Do the charges −1, −1.2 and 1.2 bind at masses 1, 1/2 and ∞?

In the 3D continuum (ħ = 1), three particles with masses 1, 1/2 and ∞ and charges −1, −1.2 and 1.2 have
H = p₁²/2 + p₂² + 1.2/r₁₂ − 1.2/r₁₃ − 1.44/r₂₃.
E is the bottom of the spectrum, with particle 3 fixed.

Final and intermediate bounds are rounded outwards (lower ones down, upper ones up), with their coefficients rounded in the safe direction. Percentages come from the printed numbers.

1. The threshold. The atom 13 has reduced mass 1 and energy −0.72 and the atom 23 has reduced mass 1/2 and energy −0.5184, so binding means E < −0.72. Far away, particle 2 feels −0.24/r, which guarantees some binding but not how much.

2. One exponential. Any state's mean energy bounds E from above. Put r₁₂ = x + y, r₁₃ = x + z, r₂₃ = y + z, with volume r₁₂r₁₃r₂₃ dx dy dz. For the weight exp(−αx − βy − γz), let Π = αβγ. In units of 1/Π³, the overlap (the integral of 1) is 2(α + β + γ)(αβ + αγ + βγ) − 4Π, and the integral of 1/r₁₂ is 2α²β² + (α + β + γ)Π. By parts, ψ = e^(−F) has ⟨p²⟩ = ⟨∇²F⟩/2. Between two exponentials with exponents a, b and a′, b′ at a particle, its p² gives (a + b)(a′ + b′) − (ab′ + a′b)(1 − cos θ), with θ the angle there, and the integral of 1 − cos θ₁ is 4α²(β + γ). Take ψ = exp(r₁₂/2 − 5r₁₃ − 3r₂₃/2).
ψ² has (α, β, γ) = (9, 2, 13), Π = 234 and overlap 2·24·161 − 4·234 = 6792. 1/r₁₂ gives 2·18² + 5616 = 6264, 1/r₁₃ gives 2·117² + 5616 = 32994 and 1/r₂₃ gives 2·26² + 5616 = 6968.
Then p₁² gives −(1/2)·6264 + 5·32994 = 161838 and p₂² gives −(1/2)·6264 + (3/2)·6968 = 7320. The kinetic energy is (1/2)·161838 + 7320 = 88239 and the net attraction is −1.2·6264 + 1.2·32994 + 1.44·6968 = 42109.92.
Multiplying the exponents by λ gives ⟨H⟩ ≤ 12.992λ² − 6.1999λ. At λ ≈ 0.2386, E ≤ −6.1999²/(4·12.992) ≤ −0.7396. That is 2.7% below −0.72.

3. Two exponentials. Take ψ = φ + χ/2, with φ = exp(−6r₁₃ − r₂₃) and χ = exp(2r₁₂ − 5r₁₃ − 5r₂₃).
φ² has (α, β, γ) = (12, 2, 14), Π = 336 and overlap 2·28·220 − 4·336 = 10976. 1/r₁₂ gives 2·24² + 9408 = 10560, 1/r₁₃ gives 2·168² + 9408 = 65856 and 1/r₂₃ gives 2·28² + 9408 = 10976.
Then p₁² gives 6·65856 = 395136 and p₂² gives 10976. The kinetic energy is (1/2)·395136 + 10976 = 208544 and the net attraction is −1.2·10560 + 1.2·65856 + 1.44·10976 = 82160.64.
φχ has (α, β, γ) = (9, 4, 17), Π = 612 and overlap 2·30·257 − 4·612 = 12972. 1/r₁₂ gives 2·36² + 18360 = 20952, 1/r₁₃ gives 2·153² + 18360 = 65178 and 1/r₂₃ gives 2·68² + 18360 = 27608. The three 1 − cos θ give 6804, 1664 and 15028.
Then p₁² gives 18·12972 + 12·6804 = 315144 and p₂² gives 3·12972 + 2·1664 = 42244. The kinetic energy is (1/2)·315144 + 42244 = 199816 and the net attraction is −1.2·20952 + 1.2·65178 + 1.44·27608 = 92826.72.
χ² has (α, β, γ) = (6, 6, 20), Π = 720 and overlap 2·32·276 − 4·720 = 14784. 1/r₁₂ gives 2·36² + 23040 = 25632, 1/r₁₃ gives 2·120² + 23040 = 51840 and 1/r₂₃ gives 2·120² + 23040 = 51840.
Then p₁² gives −2·25632 + 5·51840 = 207936 and p₂² gives −2·25632 + 5·51840 = 207936. The kinetic energy is (1/2)·207936 + 207936 = 311904 and the net attraction is −1.2·25632 + 1.2·51840 + 1.44·51840 = 106099.2.
Relative to φ², the other two have the weights (28/51)³ ≈ 0.1654869 and (1/4)·(7/15)³ ≈ 0.02540741. The sums are about 13498.3 for the norm, 249536 for the kinetic energy and 100218 for the attraction.
Multiplying the exponents by λ gives ⟨H⟩ ≤ 18.487λ² − 7.4244λ. At λ ≈ 0.2008, E ≤ −7.4244²/(4·18.487) ≤ −0.7454.

4. Bazley's lower bound. Without 1.2/r₁₂ the ground state is exp(−1.2r₁₃ − 0.72r₂₃), at −0.72 − 0.5184 = −1.2384, and the next level is 0.3888 higher. The bare ground state has ⟨r₁₂⟩ = 3/2.4 + 3/1.44 − (3·1.2² + 7·1.2·0.72 + 3·0.72²)/(2·1.92³) ≤ 2.492, so by Cauchy–Schwarz 1.2/r₁₂ is at least 1.2/2.492 times its projector. That lifts this one state and leaves the next level where it is.
E ≥ −1.2384 + min(1.2/2.492, 0.3888) = −0.8496.

Result: −0.8496 ≤ E ≤ −0.7454. The system is bound by at least 0.7454 − 0.72 = 0.0254, or about 3.5% of the atom's binding energy. A large basis gives −0.7481 (uncertified), so the proof finds about 90% of the binding.
Step 3's state has ⟨1/r₁₂⟩ ≤ 0.219, ⟨1/r₁₃⟩ ≈ 1.16 and ⟨1/r₂₃⟩ ≈ 0.251. So it stays below −0.72 while the coefficient of 1/r₁₂ is under 1.2 + 0.0254/0.219 ≥ 1.31.

Second case. Three particles with masses 1, 1/2 and ∞ and charges −1, −1 and 3/2 have
H = p₁²/2 + p₂² + 1/r₁₂ − 3/(2r₁₃) − 3/(2r₂₃).

1. The threshold. The atom 13 has reduced mass 1 and energy −9/8 and the atom 23 has reduced mass 1/2 and energy −9/16, so binding means E < −9/8. Far away, particle 2 feels −1/(2r), which guarantees some binding but not how much.

2. One exponential. Take ψ = exp(r₁₂/2 − 6r₁₃ − 2r₂₃).
ψ² has (α, β, γ) = (11, 3, 16), Π = 528 and overlap 2·30·257 − 4·528 = 13308. 1/r₁₂ gives 2·33² + 15840 = 18018, 1/r₁₃ gives 2·176² + 15840 = 77792 and 1/r₂₃ gives 2·48² + 15840 = 20448.
Then p₁² gives −(1/2)·18018 + 6·77792 = 457743 and p₂² gives −(1/2)·18018 + 2·20448 = 31887. The kinetic energy is (1/2)·457743 + 31887 = 521517/2 and the net attraction is −18018 + (3/2)·77792 + (3/2)·20448 = 129342.
Multiplying the exponents by λ gives ⟨H⟩ ≤ 19.5942λ² − 9.71911λ. At λ ≈ 0.2480, E ≤ −9.71911²/(4·19.5942) ≤ −1.2052. That is 7.1% below −9/8.

3. Two exponentials. Take ψ = φ + χ/2, with φ = exp(−5r₁₃ − r₂₃) and χ = exp(r₁₂ − 4r₁₃ − 3r₂₃).
φ² has (α, β, γ) = (10, 2, 12), Π = 240 and overlap 2·24·164 − 4·240 = 6912. 1/r₁₂ gives 2·20² + 5760 = 6560, 1/r₁₃ gives 2·120² + 5760 = 34560 and 1/r₂₃ gives 2·24² + 5760 = 6912.
Then p₁² gives 5·34560 = 172800 and p₂² gives 6912. The kinetic energy is (1/2)·172800 + 6912 = 93312 and the net attraction is −6560 + (3/2)·34560 + (3/2)·6912 = 55648.
φχ has (α, β, γ) = (8, 3, 13), Π = 312 and overlap 2·24·167 − 4·312 = 6768. 1/r₁₂ gives 2·24² + 7488 = 8640, 1/r₁₃ gives 2·104² + 7488 = 29120 and 1/r₂₃ gives 2·39² + 7488 = 10530. The three 1 − cos θ give 4096, 756 and 7436.
Then p₁² gives 15·6768 + 5·4096 = 122000 and p₂² gives 2·6768 + 756 = 14292. The kinetic energy is (1/2)·122000 + 14292 = 75292 and the net attraction is −8640 + (3/2)·29120 + (3/2)·10530 = 50835.
χ² has (α, β, γ) = (6, 4, 14), Π = 336 and overlap 2·24·164 − 4·336 = 6528. 1/r₁₂ gives 2·24² + 8064 = 9216, 1/r₁₃ gives 2·84² + 8064 = 22176 and 1/r₂₃ gives 2·56² + 8064 = 14336.
Then p₁² gives −9216 + 4·22176 = 79488 and p₂² gives −9216 + 3·14336 = 33792. The kinetic energy is (1/2)·79488 + 33792 = 73536 and the net attraction is −9216 + (3/2)·22176 + (3/2)·14336 = 45552.
Relative to φ², the other two have the weights (10/13)³ ≈ 0.45516614 and (1/4)·(5/7)³ ≈ 0.091107872. The sums are about 10587.32 for the norm, 134282.1 for the kinetic energy and 82936.52 for the attraction.
Multiplying the exponents by λ gives ⟨H⟩ ≤ 12.6833λ² − 7.83357λ. At λ ≈ 0.3088, E ≤ −7.83357²/(4·12.6833) ≤ −1.2095.

4. Bazley's lower bound. Without 1/r₁₂ the ground state is exp(−3r₁₃/2 − 3r₂₃/4), at −9/8 − 9/16 = −27/16, and the next level is 27/64 higher. The bare ground state has ⟨r₁₂⟩ = 3/3 + 3/(3/2) − (3·(3/2)² + 7·(3/2)·(3/4) + 3·(3/4)²)/(2·(9/4)³) = 185/81, so by Cauchy–Schwarz 1/r₁₂ is at least 1/(185/81) times its projector.
E ≥ −27/16 + min(1/(185/81), 27/64) = −81/64 ≥ −1.2657.

Result: −1.2657 ≤ E ≤ −1.2095. The system is bound by at least 1.2095 − 9/8 = 0.0845, or about 7.5% of the atom's binding energy. A large basis gives −1.2116 (uncertified), so the proof finds about 98% of the binding.
Step 3's state has ⟨1/r₁₂⟩ ≤ 0.331, ⟨1/r₁₃⟩ ≈ 1.45 and ⟨1/r₂₃⟩ ≈ 0.379. So it stays below −9/8 while the coefficient of 1/r₁₂ is under 1 + 0.0845/0.331 ≥ 1.25.